The anatomy of a DQG certificate for ClSiN with Si–Cl at 2.9 Å, (12e, 10o)

The model geometry is linear, with these bond lengths in Å: Si–N 1.57; Si–Cl 2.03. From there Si–Cl is set to 2.9 Å, the pieces moving rigidly. H is the Coulomb Hamiltonian of 12 electrons in the 10 natural orbitals of a ¹A₁ CASSCF/cc-pVDZ solution, with 13 inner orbitals (9 a₁, 2 b₁, 2 b₂) kept full. This finite model is defined by its integrals in double precision, and its lower bounds say nothing about the continuum.

Orbitals (C2v labels; main atomic weights):
1 (b₁), 2 (b₂): Cl 3pπ
3 (a₁): σ(Si–N, Si–Cl); Si 3s 54%, N 2p 16%
4 (b₁), 5 (b₂): π(Si–N); N 2p 65%, Si 3p 33%
6 (a₁): σ(Si–N, Si–Cl); Cl 3p 50%, N 2p 34%
7 (a₁): σ*(Si–N, Si–Cl); Cl 3p 35%, N 2p 30%, Si 3s 22%
8 (b₁), 9 (b₂): π*(Si–N); Si 3p 63%, N 2p 35%
10 (a₁): σ*(Si–N); Si 3p 37%, N 2p 13%, non-valence 31%

The determinant Φ with occupations |2222220000⟩ lies at −802.6490 hartree. E is H's lowest singlet eigenvalue, in millihartree (mEh) from there, and −E will be called the correlation energy. Which spin and symmetry blocks of the D, Q and G conditions carry the lower bound, and which squares hold its slack?

Energy bounds are rounded outwards (lower ones down, upper ones up). The gaps and percentages that follow come from the printed numbers, except the channels' shares in Φ and Ψ, which are rounded to add up to 100%.

⟨H⟩ is linear in the one- and two-electron density matrices (the moments), so its minimum under conditions that every state obeys is a lower bound, here certified in interval arithmetic. The minimizing moments are called the optimum. With annihilators a, occupations n = a†a and their total N, ⟨B†B⟩ ≥ 0 for any linear combination B of monomials aa (D), a†a† (Q) or a†a (G). For aaa (T1) or a†aa (T2), the three-electron terms cancel in ⟨B†B + BB†⟩ ≥ 0. T2′ is ⟨B†B + CC†⟩ ≥ 0, where C is of type a†aa and B adds single annihilators to it. The moments are spin-invariant, and obey the sum rules ⟨X(N − 12)⟩ = ⟨XS_z⟩ = 0 for X = 1 or a†a. So the 12 electrons form 21 singlet and 45 triplet pairs, and the 8 holes 10 and 18. The singlet operators are P(p,q) = (a_p↑a_q↓ + a_q↑a_p↓)/√2, P(p,p) = a_p↑a_p↓ and C(p,q) = (a†_p↑a_q↑ + a†_p↓a_q↓)/√2, and the triplets are represented by R(p,q) = a_p↑a_q↑ and M(p,q) = a†_p↑a_q↓. Each condition thus splits into a singlet and a triplet channel, which are matrices with a row for each operator.

Full CI (3,588 ¹A₁ functions) gives a state Ψ with the leading weights |2222220000⟩ 0.759, |2222202000⟩ 0.101, |2221120110⟩ 0.016, |2220220200⟩ 0.015, |2222020020⟩ 0.015, |2212211001⟩ 0.011 and occupations 1.999, 1.999, 1.936, 1.906, 1.906, 1.729, 0.302, 0.098, 0.098, 0.029. Ψ proves E ≤ −212.93 and is numerically exact, so a lower bound's gap to that is its own slack. DQG gives E ≥ −240.3 in 0.5 s, a gap of 27.37 mEh, or 13% of the correlation energy.

The multipliers found write H − L = Σ w B†B, with L the bound and w ≥ 0 in mEh, up to the sum rules and the spin average. So in Φ the squares add up to −L = 240.3 mEh. These are the largest, with the leading terms of each normalized B (all such details are uncertified).
block | terms of B that annihilate Φ | its other terms | w | ⟨B†B⟩ in Φ | product
G singlet A₁ | 0.35 C(4,8) − 0.35 C(5,9) + 0.34 C(7,10) + … | −0.24 C(4,4) − 0.24 C(5,5) + 0.24 C(1,1) + 0.24 C(2,2) − 0.18 C(7,6) + … | 1445 | 0.088 | 127
G singlet A₁ | 0.43 C(6,10) − 0.37 C(3,7) + 0.33 C(4,8) + … | −0.21 C(1,1) − 0.21 C(2,2) + 0.20 C(3,3) − 0.15 C(7,3) + 0.14 C(8,4) + … | 545 | 0.073 | 39.8
Q singlet A₁ | 0.57 P†(6,6) − 0.48 P†(6,7) − 0.41 P†(3,6) + … | 0.25 P†(7,7) + 0.07 P†(7,10) + … | 198 | 0.070 | 13.9
G triplet A₁ | 0.44 M(4,8) − 0.44 M(5,9) + 0.39 M(6,10) + … | −0.12 M(8,4) + 0.12 M(9,5) + 0.10 M(7,6) + 0.07 M(7,3) − 0.04 M(10,3) + … | 288 | 0.048 | 13.8
That is 81% of the sum.

In Ψ they add up to the gap, and the bound would be exact if every B annihilated Ψ. These are the largest there.
block | terms of B that annihilate Φ | its other terms | w | ⟨B†B⟩ in Ψ | product
G singlet A₁ | 0.35 C(4,8) − 0.35 C(5,9) + 0.34 C(7,10) + … | −0.24 C(4,4) − 0.24 C(5,5) + 0.24 C(1,1) + 0.24 C(2,2) − 0.18 C(7,6) + … | 1445 | 0.0025 | 3.61
G singlet B₁ | 0.52 C(8,10) − 0.49 C(3,8) − 0.42 C(4,10) + … | −0.08 C(8,3) + 0.03 C(7,4) + … | 224 | 0.0064 | 1.43
G singlet B₂ | 0.52 C(9,10) − 0.49 C(3,9) + 0.42 C(5,10) + … | −0.08 C(9,3) − 0.03 C(7,5) + … | 224 | 0.0064 | 1.43
G singlet A₁ | 0.43 C(6,10) − 0.37 C(3,7) + 0.33 C(4,8) + … | −0.21 C(1,1) − 0.21 C(2,2) + 0.20 C(3,3) − 0.15 C(7,3) + 0.14 C(8,4) + … | 545 | 0.0026 | 1.42
That is 29% of the sum.

Each channel's share of those two sums, over all its squares before rounding, and the bound without it:
channel | rows | in Φ | in Ψ | E ≥ without it | factor on the gap
D singlet | 55 | 4% | 8% | −247.8 | ×1.27
D triplet | 45 | < 1% | 6% | −242.5 | ×1.08
Q singlet | 55 | 12% | 10% | −268.9 | ×2.04
Q triplet | 45 | < 1% | 4% | −243.5 | ×1.12
G singlet | 100 | 74% | 57% | −1407 | ×43.6
G triplet | 100 | 10% | 15% | −248.9 | ×1.31

Without the G singlet, the optimum violates G, for example on orbitals 3, 6 [σ(Si–N, Si–Cl)], 7 [σ*(Si–N, Si–Cl)] and 10 [σ*(Si–N)]. Take B₁ = a†₆↓a₃↓, B₂ = a†₃↑a₆↑ and B₃ = a†₇↓a₁₀↓.
rounded mean of | Ψ | optimum
B₁†B₁ = n₃↓(1−n₆↓) = n₃↓ − n₃↓n₆↓ | 0.133 | 0.273
B₂†B₂ = (1−n₃↑)n₆↑ = n₆↑ − n₃↑n₆↑ | 0.030 | 0.093
B₃†B₃ = (1−n₇↓)n₁₀↓ = n₁₀↓ − n₇↓n₁₀↓ | 0.012 | 0.082
B₁†B₂ = a†₃↓a₆↓a†₃↑a₆↑ = a†₃↑a†₃↓a₆↓a₆↑ | 0.024 | −0.113
B₁†B₃ = a†₃↓a₆↓a†₇↓a₁₀↓ = a†₃↓a†₇↓a₁₀↓a₆↓ | 0.016 | 0.163
B₂†B₃ = a†₆↑a₃↑a†₇↓a₁₀↓ = a†₆↑a†₇↓a₁₀↓a₃↑ | 0.004 | 0.070
For B = B₁ + B₂ − B₃, the last column gives ⟨B†B⟩ = 0.273 + 0.093 + 0.082 − 2×0.113 − 2×0.163 − 2×0.070 = −0.244, against 0.183 in Ψ.

Without the Q singlet, the optimum violates Q, for example on orbitals 6 [σ(Si–N, Si–Cl)] and 7 [σ*(Si–N, Si–Cl)]. Take B₁ = a†₇↑a†₇↓ and B₂ = a†₆↑a†₆↓.
rounded mean of | Ψ | optimum
B₁†B₁ = (1−n₇↑)(1−n₇↓) = 1 − n₇↑ − n₇↓ + n₇↑n₇↓ | 0.821 | 0.503
B₂†B₂ = (1−n₆↑)(1−n₆↓) = 1 − n₆↑ − n₆↓ + n₆↑n₆↓ | 0.114 | 0.015
B₁†B₂ = a₇↓a₇↑a†₆↑a†₆↓ = a†₆↑a†₆↓a₇↓a₇↑ | −0.300 | −0.249
In the last column the cross term's size exceeds the Cauchy–Schwarz limit √(0.503×0.015) = 0.087. For B = B₁ + 2B₂, ⟨B†B⟩ = 0.503 + 4×0.015 − 4×0.249 = −0.433, against 0.077 in Ψ.

Without the G triplet, the optimum violates G, for example on orbitals 6 [σ(Si–N, Si–Cl)] and 8, 9 [π*(Si–N)]. Take B₁ = a†₆↑a₆↓, B₂ = a†₉↑a₉↓ and B₃ = a†₈↑a₈↓.
rounded mean of | Ψ | optimum
B₁†B₁ = (1−n₆↑)n₆↓ = n₆↓ − n₆↑n₆↓ | 0.022 | 0.015
B₂†B₂ = (1−n₉↑)n₉↓ = n₉↓ − n₉↑n₉↓ | 0.024 | 0.006
B₃†B₃ = (1−n₈↑)n₈↓ = n₈↓ − n₈↑n₈↓ | 0.024 | 0.006
B₁†B₂ = a†₆↓a₆↑a†₉↑a₉↓ = a†₆↓a†₉↑a₉↓a₆↑ | 0.001 | 0.010
B₁†B₃ = a†₆↓a₆↑a†₈↑a₈↓ = a†₆↓a†₈↑a₈↓a₆↑ | 0.001 | 0.010
B₂†B₃ = a†₉↓a₉↑a†₈↑a₈↓ = a†₈↑a†₉↓a₉↑a₈↓ | −0.006 | −0.008
For B = B₁ − B₂ − B₃, the last column gives ⟨B†B⟩ = 0.015 + 0.006 + 0.006 − 2×0.010 − 2×0.010 − 2×0.008 = −0.029, against 0.054 in Ψ.

Without the D singlet, the optimum violates D, for example on orbitals 6 [σ(Si–N, Si–Cl)], 7 [σ*(Si–N, Si–Cl)] and 10 [σ*(Si–N)]. Take B₁ = a₆↓a₆↑, B₂ = a₇↓a₇↑ and B₃ = a₁₀↓a₁₀↑.
rounded mean of | Ψ | optimum
B₁†B₁ = n₆↑n₆↓ | 0.843 | 0.844
B₂†B₂ = n₇↑n₇↓ | 0.123 | 0.124
B₃†B₃ = n₁₀↑n₁₀↓ | 0.002 | 0.003
B₁†B₂ = a†₆↑a†₆↓a₇↓a₇↑ | −0.300 | −0.276
B₁†B₃ = a†₆↑a†₆↓a₁₀↓a₁₀↑ | −0.017 | −0.047
B₂†B₃ = a†₇↑a†₇↓a₁₀↓a₁₀↑ | 0.008 | −0.011
For B = B₁ + 2B₂ + 3B₃, the last column gives ⟨B†B⟩ = 0.844 + 4×0.124 + 9×0.003 − 4×0.276 − 6×0.047 − 12×0.011 = −0.151, against 0.147 in Ψ.

Without the Q triplet, the optimum violates Q, for example on orbitals 4, 5 [π(Si–N)]. For B = a†₄↑a†₅↑, B†B = (1−n₄↑)(1−n₅↑) = 1 − n₄↑ − n₅↑ + n₄↑n₅↑ has the mean 0.006 in Ψ, but −0.014 in that optimum.

Dropping a single symmetry block of G gives these lower bounds, and factors on the gap.
symmetry | rows | singlet | triplet
A₁ | 34 | −1401 (×43.4) | −247.8 (×1.27)
A₂ | 18 | −246.3 (×1.22) | −240.5 (×1.01)
B₁ | 24 | −248.0 (×1.28) | −241.0 (×1.03)
B₂ | 24 | −248.0 (×1.28) | −241.0 (×1.03)

Adding three-index channels to DQG, one at a time:
added | rows | E ≥ | gap closed | seconds
T1 doublet | 330 | −228.61 | 43% | 1
T1 quartet | 120 | −235.4 | 18% | 0.6
T2′ doublet | 1010 | −215.61 | 90% | 7.3
T2′ quartet | 450 | −228.69 | 42% | 2.1
all four | 1910 | −215.61 | 90% | 10